Consistent marginals for the XYZ chain

Each site n ∈ ℤ has a spin ½, with Pauli matrices Xₙ, Yₙ, Zₙ, and

H = Σₙ [XₙXₙ₊₁ + 0.25 YₙYₙ₊₁ + 0.5 ZₙZₙ₊₁].

Bound the ground-state energy per site, e, by requiring a cluster's density matrix to look translation invariant.

Gaps and percentages come from the printed, rounded numbers.

On sites 1…4, sharing each term equally among its copies gives

K = (1/3) (X₁X₂ + X₂X₃ + X₃X₄) + (1/12) (Y₁Y₂ + Y₂Y₃ + Y₃Y₄) + (1/6) (Z₁Z₂ + Z₂Z₃ + Z₃Z₄),

whose translates add up to H. The sectors of K begin at −1.2992 for even parity of the number of steps down from all spins up and −1.045 for odd. The lowest is a root of 768λ⁴ − 1120λ² + 256λ + 35. So e ≥ −1.2992 (bounds are verified and rounded outwards). Averaged over translations, the true state has the same reduced density matrix (marginal) on sites 1, 2, 3 and on 2, 3, 4, and minimizing ⟨K⟩ under that condition raises the bound to −1.2311. To see what matters, each row below requires one more operator to have the same mean on all its copies in the cluster. Each was picked for its gain and simplicity, from up to 13 tried at that step.

operator | copies' means in the previous optimal density matrix | e ≥ | part of the full gain so far
XₙXₙ₊₁ | −0.96, −0.58, −0.96 | −1.2311 | 100%

The multipliers of these conditions add terms that cancel between translates. Rounded, they give the certificate

K′ = 0.25 X₁X₂ + 0.5 X₂X₃ + 0.25 X₃X₄ + 0.0625 Y₁Y₂ + 0.125 Y₂Y₃ + 0.0625 Y₃Y₄ + 0.125 Z₁Z₂ + 0.25 Z₂Z₃ + 0.125 Z₃Z₄.

The sectors of K′ begin at −1.2311 for even parity and −1.125 for odd. The lowest is a root of 16λ³ − 21λ + 4. So e ≥ −1.2311.

On sites 1…5, equal shares give −1.1958, and equal marginals on 1…4 and on 2…5 give −1.1685.

operator | copies' means in the previous optimal density matrix | e ≥ | part of the full gain so far
XₙXₙ₊₁ | −0.92, −0.76, −0.76, −0.92 | −1.1711 | 90%
ZₙZₙ₊₁ | −0.490, −0.425, −0.425, −0.490 | −1.1685 | 100%

Rounded, the multipliers of these conditions give

K″ = 0.1 X₁X₂ + 0.4 X₂X₃ + 0.4 X₃X₄ + 0.1 X₄X₅ + 0.05 Y₁Y₂ + 0.075 Y₂Y₃ + 0.075 Y₃Y₄ + 0.05 Y₄Y₅ + 0.1 Z₁Z₂ + 0.15 Z₂Z₃ + 0.15 Z₃Z₄ + 0.1 Z₄Z₅.

The sectors of K″ begin at −1.16902 for even parity and −1.16902 for odd. So e ≥ −1.1691. The last row's −1.1685 uses the multipliers before rounding, in a separate certificate.

Matrix-product states of bond dimension χ give e ≤ −1.132 (χ = 2) and −1.136 (χ = 4 to 32). The best product state found has −1.000, so the correlation energy is about 0.136. The table's three lower bounds impose no condition, equal means for the terms of H, and equal marginals. The gap from the third to −1.136 is given relative to the correlation energy.

cluster | states | no condition | terms of H | marginals | gap | time
1, 2 | 4 | −1.75 | −1.75 | −1.75 | 451% | 0.2 s
1, 2, 3 | 8 | −1.2311 | −1.2311 | −1.2311 | 70% | 0.01 s
1…4 | 16 | −1.2992 | −1.2311 | −1.2311 | 70% | 0.01 s
1…5 | 32 | −1.1958 | −1.1685 | −1.1685 | 24% | 0.02 s
1…6 | 64 | −1.221 | −1.1685 | −1.1685 | 24% | 0.04 s
1…7 | 128 | −1.179 | −1.151 | −1.151 | 11% | 0.3 s

Hence −1.151 ≤ e ≤ −1.136. The lower bound comes from the marginals on sites 1…7, by a separate certificate that is not printed. On sites 1…7, operators outside H add nothing to the digits of −1.151.

uncertified mean | optimum on 4 spins | on 7 | trial state
XₙXₙ₊₁ | −0.839 | −0.848 | −0.871
YₙYₙ₊₁ | −0.499 | −0.387 | −0.343
ZₙZₙ₊₁ | −0.535 | −0.411 | −0.360

The optimum has entropy under 0.01 bits on sites 1…4 but 1.00 on 1, 2, 3, a drop that no translation-invariant state can have. On 1…7 the drop is 0.26 bits.

With coefficient g on O = ZₙZₙ₊₁, equal marginals within sites 1…6 and freshly optimized trial states with χ ≤ 16 give:

g | e ≥ | e ≤ | product state | gap | ⟨O⟩ at the optimum | in the trial state
0.25 | −1.074 | −1.061 | −1.000 | 21% | −0.304 | −0.242
0.5 | −1.1685 | −1.136 | −1.000 | 24% | −0.448 | −0.360
0.75 | −1.296 | −1.242 | −1.000 | 22% | −0.568 | −0.484
1 | −1.451 | −1.380 | −1.000 | 19% | −0.664 | −0.634
1.5 | −1.819 | −1.757 | −1.500 | 24% | −0.798 | −0.833